Grand potential of free fermions on the trellis lattice with two types of bond at T = 1/2

The infinite trellis lattice has sites A and B in each cell (r₁,r₂). With a bare letter meaning cell 0, the bonds of type 1 are the translates of A–A(1,0), A–B(0,−1) and B–B(1,0); those of type 2 are the translates of A–B and A–B(−1,0). Spinless fermions hop with the one-particle matrix h, whose elements are −2 on type 1 and −1 on type 2, at zero chemical potential. With Boltzmann's constant 1, bound W = −T ln 2 − Ω, where Ω is the grand potential per site.

Bounds are rounded outwards (lower ones down, upper ones up), and the gaps between them come from the printed numbers.

Over h's eigenvalues ε, Ω = ⟨ε⟩/2 − T⟨ln 2cosh(ε/2T)⟩. So W is the mean of g(x) = (1/2) ln cosh(√x) over the spectrum of x = h². As a sum of T ln(1 + x/ν²) over Matsubara frequencies ν, g has derivatives of alternating sign. The largest absolute row sum of h is 8, so x ≤ 64.

Summing the squares in a row of hᵏ gives the diagonal of h²ᵏ.
h²: 3×2² + 2×1² = 14; h⁴: 14² + 2×8² + 6×4² + 4×2² + 2×1² = 438; h⁶: 64² + 2×60² + 2×35² + 2×24² + 2×13² + 11×12² + 2×8² + 2×6² + 5×4² + 2×2² = 17108; h⁸: 438² + 2×320² + 2×209² + 2×192² + 2×184² + 4×124² + 2×92² + 3×64² + 4×52² + 4×48² + 2×40² + 11×32² + 2×24² + 4×16² + 2×8² + 4×4² = 753030.

For k = 0, 1, …, the moments mₖ = ⟨xᵏ⟩ begin 1, 14, 438, 17108, 753030, 36004644, 1829113116, 97155714208. The means of (64 − x)xᵏ begin 50, 458, 10924, 341882, 12189276, 475184100.

A Gauss, Radau or Lobatto rule replaces the spectrum by a few weighted nodes with the same moments up to order K, fixing none, one or both ends of x's range as nodes. The others are the roots of a polynomial that is orthogonal under the weight which vanishes at those ends. The rule integrates a Hermite interpolant of g, whose remainder has one sign, so rules with a node at 0 give lower bounds and the others upper bounds.
K = 1: Lobatto gives (25/32) g(0) + (7/32) g(64), so W ≥ 0.799.
   Gauss gives g(14), so W ≤ 1.525.
K = 2: Radau gives (121/219) g(0) + (98/219) g(219/7), so W ≥ 1.096.
   Radau gives 0.9117 g(229/25) + (121/1371) g(64) ≈ 1.0648 + 0.3224, so W ≤ 1.388.
K = 3: Lobatto gives 0.4812 g(0) + 0.4783 g(5462/229) + 0.04051 g(64) ≈ 0 + 1.002 + 0.148, so W ≥ 1.150.
   Gauss, from the roots of 121x² − 5488x + 23834, gives 0.7436 g(4.865) + 0.2564 g(40.49) ≈ 0.567 + 0.727, so W ≤ 1.294.
K = 4: Radau, from the roots of 11917x² − 762279x + 9285869, gives 0.4128 g(0) + 0.44665 g(16.372) + 0.14051 g(47.593) ≈ 0 + 0.7489 + 0.4360, so W ≥ 1.184.
   Radau, from the roots of 84109x² − 3022727x + 9312045, gives 0.6621 g(3.403) + 0.3140 g(32.54) + 0.023905 g(64) ≈ 0.3894 + 0.7868 + 0.0873, so W ≤ 1.264.

Gaps are relative to the last row's midpoint, W ≈ 1.23, and some odd K are skipped.
K | W ≥ | W ≤ | gap/W
5 | 1.203 | 1.248 | 3.7%
6 | 1.214 | 1.241 | 2.2%
7 | 1.219 | 1.235 | 1.3%
8 | 1.2226 | 1.2321 | 0.77%
10 | 1.2256 | 1.2293 | 0.30%
12 | 1.2266 | 1.2281 | 0.12%
14 | 1.22702 | 1.22759 | 0.046%
16 | 1.22718 | 1.22742 | 0.020%
18 | 1.227249 | 1.227344 | 0.0077%
20 | 1.227278 | 1.227319 | 0.0033%
These rules and 20 exact moments took 0.1 s. The high-temperature series begins 7/2 − 73/4 + 8554/45 − 142239/56 ≈ −2365, with growing terms. Over a range of T, K = 8 gives:
T | W ≥ | W ≤
2 | 0.694531 | 0.694534
1 | 0.99835 | 0.99883
1/2 | 1.2226 | 1.2321
1/4 | 1.350 | 1.386
1/8 | 1.415 | 1.471

The derivatives of ½√x tanh(√x/2T) and of √x alternate too. At K = 20, the first gives the energy −1.49010 ≤ ⟨H − μN⟩ ≤ −1.48976 per site, hence for the entropy s = (⟨H − μN⟩ − Ω)/T, 0.16750 ≤ s ≤ 0.16827. The second gives −1.536 ≤ Ω ≤ −1.518 at T = 0.